The zero-point energy of springs on a graph of six sites and eight bonds

Each site has a position x and a momentum p = −i∂/∂x. Enclose the lowest eigenvalue E₀ of
  (a) 2H = Σ pᵢ² + x₁² + x₂² + x₃² + x₄² + x₅² + x₆² + (x₁ − x₂)² + (x₂ − x₃)² + (x₂ − x₄)² + (x₂ − x₅)² + (x₃ − x₅)² + (x₃ − x₆)² + (x₄ − x₅)² + (x₄ − x₆)²
  (b) 2H = Σ pᵢ² + 3x₁² + 2x₂² + x₃² + 3x₄² + x₅² + 3x₆² + (x₁ − x₂)² + 2(x₂ − x₃)² + 2(x₂ − x₄)² + (x₂ − x₅)² + 2(x₃ − x₅)² + (x₃ − x₆)² + (x₄ − x₅)² + 4(x₄ − x₆)²

Bounds are rounded outwards (lower ones down, upper ones up), and the rounded matrix W has its diagonal lowered where the proof needs it. Percentages come from the rounded numbers as printed.

(a) The potential is xᵀKx/2, with K = [[2, −1, 0, 0, 0, 0], [−1, 5, −1, −1, −1, 0], [0, −1, 4, 0, −1, −1], [0, −1, 0, 4, −1, −1], [0, −1, −1, −1, 4, 0], [0, 0, −1, −1, 0, 3]]. Dropping the springs gives E₀ ≥ 3, and a product of Gaussians gives E₀ ≤ ½Σ√Kᵢᵢ = 3 + √2/2 + √3/2 + √5/2 ≤ 5.6912. The exact answer is ½ tr √K, so let W be a rounded, symmetric √K. With A = ∇ + Wx and R = K − W², 2H = A†·A + ΣWᵢᵢ + xᵀRx. If R is diagonally dominant then R ⪰ 0, and ½ tr W is a lower bound. The energy of the state exp(−xᵀWx/2) exceeds that by ¼ tr(RW⁻¹), which is at most (tr R)/(4w) if W ⪰ w > 0.

Keeping only the diagonal and the bonds, take W = [[1.2, −0.3, 0, 0, 0, 0], [−0.3, 2, −0.3, −0.3, −0.3, 0], [0, −0.3, 1.8, 0, −0.3, −0.3], [0, −0.3, 0, 1.8, −0.3, −0.3], [0, −0.3, −0.3, −0.3, 1.8, 0], [0, 0, −0.3, −0.3, 0, 1.5]].
Then R = [[0.47, −0.04, −0.09, −0.09, −0.09, 0], [−0.04, 0.64, 0.05, 0.05, −0.04, −0.18], [−0.09, 0.05, 0.49, −0.27, −0.01, −0.01], [−0.09, 0.05, −0.27, 0.49, −0.01, −0.01], [−0.09, −0.04, −0.01, −0.01, 0.49, −0.18], [0, −0.18, −0.01, −0.01, −0.18, 0.57]], whose diagonal dominates by 0.16, 0.28, 0.06, 0.06, 0.16, 0.19. So E₀ ≥ 5.05. Gershgorin's discs give w = 0.8, and E₀ ≤ 5.05 + 3.15/(4·0.8) = 1931/320 ≤ 6.0344, which does not improve on the earlier upper bound.

Take W = [[1.32, −0.28, −0.02, −0.02, −0.02, 0], [−0.28, 2.12, −0.28, −0.28, −0.28, −0.04], [−0.02, −0.28, 1.9, −0.06, −0.28, −0.28], [−0.02, −0.28, −0.06, 1.9, −0.28, −0.28], [−0.02, −0.28, −0.28, −0.28, 1.88, −0.04], [0, −0.04, −0.28, −0.28, −0.04, 1.62]].
Then R = [[0.178, −0.0536, −0.0208, −0.0208, −0.0256, −0.0232], [−0.0536, 0.1904, 0.0136, 0.0136, −0.044, −0.0184], [−0.0208, 0.0136, 0.1508, −0.0076, −0.0484, −0.0536], [−0.0208, 0.0136, −0.0076, 0.1508, −0.0484, −0.0536], [−0.0256, −0.044, −0.0484, −0.0484, 0.2284, −0.028], [−0.0232, −0.0184, −0.0536, −0.0536, −0.028, 0.2156]], whose diagonal dominates by 0.034, 0.0472, 0.0068, 0.0068, 0.034, 0.0388. So E₀ ≥ 5.37. Gershgorin's discs give w = 0.96, and E₀ ≤ 5.37 + 1.114/(4·0.96) ≤ 5.6602.

Hence 5.37 ≤ E₀ ≤ 5.6602, a gap of 11% of the upper bound on what the springs add (5.6602 − 3 = 2.6602). Numerically (uncertified) E₀ ≈ 5.5213, so the lower bound has 52% of the slack.

(b) Now K = [[4, −1, 0, 0, 0, 0], [−1, 8, −2, −2, −1, 0], [0, −2, 6, 0, −2, −1], [0, −2, 0, 10, −1, −4], [0, −1, −2, −1, 5, 0], [0, 0, −1, −4, 0, 8]]. Without springs, E₀ ≥ 1 + √2/2 + 3√3/2 ≥ 4.3051, and a product of Gaussians gives E₀ ≤ ½Σ√Kᵢᵢ = 1 + 2√2 + √5/2 + √6/2 + √10/2 ≤ 7.7524.

Keeping only the diagonal and the bonds, take W = [[1.9, −0.2, 0, 0, 0, 0], [−0.2, 2.5, −0.4, −0.4, −0.3, 0], [0, −0.4, 2.1, 0, −0.5, −0.2], [0, −0.4, 0, 2.8, −0.2, −0.7], [0, −0.3, −0.5, −0.2, 2, 0], [0, 0, −0.2, −0.7, 0, 2.5]].
Then R = [[0.35, −0.12, −0.08, −0.08, −0.06, 0], [−0.12, 1.3, −0.31, 0.06, 0.07, −0.36], [−0.08, −0.31, 1.14, −0.4, −0.07, −0.08], [−0.08, 0.06, −0.4, 1.47, −0.16, −0.29], [−0.06, 0.07, −0.07, −0.16, 0.62, −0.24], [0, −0.36, −0.08, −0.29, −0.24, 1.22]], whose diagonal dominates by 0.01, 0.38, 0.2, 0.48, 0.02, 0.25. So E₀ ≥ 6.9. Gershgorin's discs give w = 1, and E₀ ≤ 6.9 + 6.1/(4·1) = 8.425, which does not improve on the earlier upper bound.

Take W = [[1.9, −0.2, 0, 0, 0, 0], [−0.2, 2.65, −0.45, −0.35, −0.25, −0.05], [0, −0.45, 2.25, −0.1, −0.5, −0.2], [0, −0.35, −0.1, 2.95, −0.25, −0.7], [0, −0.25, −0.5, −0.25, 2.05, −0.05], [0, −0.05, −0.2, −0.7, −0.05, 2.65]].
Then R = [[0.35, −0.09, −0.09, −0.07, −0.05, −0.01], [−0.09, 0.5475, 0.035, −0.1825, −0.14, −0.0825], [−0.09, 0.035, 0.435, 0.0975, 0.0025, −0.1375], [−0.07, −0.1825, 0.0975, 0.6125, 0.0775, −0.13], [−0.05, −0.14, 0.0025, 0.0775, 0.42, −0.0525], [−0.01, −0.0825, −0.1375, −0.13, −0.0525, 0.4425]], whose diagonal dominates by 0.04, 0.0175, 0.0725, 0.055, 0.0975, 0.03. So E₀ ≥ 7.225. Gershgorin's discs give w = 1, and E₀ ≤ 7.225 + 2.8075/(4·1) ≤ 7.9269, which does not improve on the earlier upper bound.

Hence 7.225 ≤ E₀ ≤ 7.7524, a gap of 15% of the upper bound on what the springs add (7.7524 − 4.3051 = 3.4473). Numerically E₀ ≈ 7.5148, so the lower bound has 55% of the slack.